Building the Kantorovich potential of three electrons on 11 sites of a honeycomb lattice

A finite lattice model has three electrons, at most one per site. Along two unit vectors at 60°, the sites are A (5,0), B (5,1), C (0,2), D (1,2), E (4,2), F (2,3), G (4,3), H (2,4), J (3,4), K (3,5), L (4,5):

          A
           B
  C D     E
       F   G
        H J
           K L

The softened Coulomb pair energy 120/√(r² + 1) is rounded to w = 85, 60, 54, 42, 38, 33, 32, 29, 27, 26, 23, 19 at squared distances r² = 1, 3, 4, 7, 9, 12, 13, 16, 19, 21, 27, 37. The mean occupations are ρ = A 0.15, B 0.25, C 0.05, D 0.15, E 0.45, F 0.45, G 0.4, H 0.4, J 0.4, K 0.2, L 0.1. A plan is a mixture of configurations (lists of occupied sites) with these means, and V is the least mean repulsion of any plan. No quantum state with these occupations has less.

The pair energies are
   B  C  D  E  F  G  H  J  K  L
A 85 27 33 60 38 42 32 33 27 26
B    26 32 85 42 60 38 42 33 32
C       85 29 42 26 33 27 23 19
D          38 60 32 42 33 27 23
E             60 85 54 60 42 38
F                54 85 60 42 33
G                   60 85 60 54
H                      85 60 42
J                         85 60
K                            85

Given any potential u on the sites, call a configuration's repulsion minus its sum of u its net energy. If c is the lowest of the 165 net energies, averaging gives V ≥ c + Σ u_i ρ_i. Start from the Hartree potential Σ_{j≠i} w_ij ρ_j, rounded: u = A 122, B 142, C 96, D 112, E 156, F 146, G 165, H 159, J 167, K 146, L 128. The lowest are BFK, BHL, with c = 117 − 142 − 146 − 146 = −317, so V ≥ −317 + 449.7 = 132.7.

If every lowest configuration has at most k electrons in a set S, but ρ(S) > k, raising u on S by δ gains δ(ρ(S) − k), until a fuller configuration ties. Each step scans many sets for an S with a large gain. It lists the configurations that are lowest, then one that ties with them soonest and its present net energy. A site written twice counts double, and is raised by 2δ.
1. S = CEFGHJ has ρ = 2.15 but gets 1 from BFK, BHL. AGH has 2 there, at 134 − 122 − 165 − 159 = −312, so δ = 5. Now u = (122, 142, 101, 112, 161, 151, 170, 164, 172, 146, 128), c = −322, V ≥ 138.45.
2. S = DEFG has ρ = 1.45 but gets at most 1 from AGH, BFK, BHL. DEJ has 2 there, at 131 − 112 − 161 − 172 = −314, so δ = 8. Now u = (122, 142, 101, 120, 169, 159, 178, 164, 172, 146, 128), c = −330, V ≥ 142.05.
3. S = EFGHJ has ρ = 2.1 but gets at most 2 from AGH, BFK, DEJ, EFK. EFJ has 3 there, at 180 − 169 − 159 − 172 = −320, so δ = 10. Now u = (122, 142, 101, 120, 179, 169, 188, 174, 182, 146, 128), c = −350, V ≥ 143.05.
4. S = BCEGL has ρ = 1.25 but gets 1 from AGH, DEJ, EFJ, EFK. EHL has 2 there, at 134 − 179 − 174 − 128 = −347, so δ = 3. Now u = (122, 145, 104, 120, 182, 169, 191, 174, 182, 146, 131), c = −353, V ≥ 143.8.
5. S = BCDFGL has ρ = 1.4 but gets 1 from AGH, DEJ, EFJ, EFK, EHL. BFJ has 2 there, at 144 − 145 − 169 − 182 = −352, so δ = 1. Now u = (122, 146, 105, 121, 182, 170, 192, 174, 182, 146, 132), c = −354, V ≥ 144.2.
6. S = CGJKL has ρ = 1.15 but gets 1 from AGH, BFJ, BGH, DEJ, EFJ, EFK, EHL. CEJ has 2 there, at 116 − 105 − 182 − 182 = −353, so δ = 1. Now u = (122, 146, 106, 121, 182, 170, 193, 174, 183, 147, 133), c = −355, V ≥ 144.35.
7. S = CDFH has ρ = 1.05 but gets 1 from AGH, BFJ, BGH, CEJ, DEJ, EFJ, EFK, EHL, FGL. CGH has 2 there, at 119 − 106 − 193 − 174 = −354, so δ = 1. Now u = (122, 146, 107, 122, 182, 171, 193, 175, 183, 147, 133), c = −356, V ≥ 144.4.
8. S = GHJJKKL has ρ = 2.1 but gets 2 from AGH, BFJ, BGH, CEJ, CGH, DEJ, DGH, EFJ, EFK, EHL, FGL. FGK has 3 there, at 156 − 171 − 193 − 147 = −355, so δ = 1. Now u = (122, 146, 107, 122, 182, 171, 194, 176, 185, 149, 134), c = −358, V ≥ 144.5.

The lowest configurations can now be mixed into ρ, and such a plan attains the bound:
probability | configuration | repulsion | sum of u
0.15 | AGH | 42 + 32 + 60 = 134 | 492
0.15 | BFJ | 42 + 42 + 60 = 144 | 502
0.15 | DEJ | 38 + 33 + 60 = 131 | 489
0.1 | BGH | 60 + 38 + 60 = 158 | 516
0.1 | EFJ | 60 + 60 + 60 = 180 | 538
0.1 | EFK | 60 + 42 + 42 = 144 | 502
0.1 | EHL | 54 + 38 + 42 = 134 | 492
0.1 | FGK | 54 + 42 + 60 = 156 | 514
0.05 | CGH | 26 + 33 + 60 = 119 | 477
Hence V = 0.15·134 + 0.15·144 + 0.15·131 + 0.1·158 + 0.1·180 + 0.1·144 + 0.1·134 + 0.1·156 + 0.05·119 = 144.5, which is 80.29 below the mean field, Σ_{i<j} w_ij ρ_i ρ_j ≈ 224.79. Relative to that 80.29, the gap was 15% initially, 3.1% after step 2, 0.87% after step 4, 0.19% after step 6 and 0.12% after step 7.

An error in the potential leaves the bound valid, at this price:
change | a lowest configuration | change in c | change in Σ u_i ρ_i | loss
u_E + 5 | CEJ | −5 | 2.25 | 2.75
u_E − 5 | AGH | 0 | −2.25 | 2.25
u_G + 5 | AGH | −5 | 2 | 3
u_G − 5 | BFJ | 0 | −2 | 2
u_J + 5 | BFJ | −5 | 2 | 3
u_J − 5 | AGH | 0 | −2 | 2
u_K + 5 | EFK | −5 | 1 | 4
u_K − 5 | AGH | 0 | −1 | 1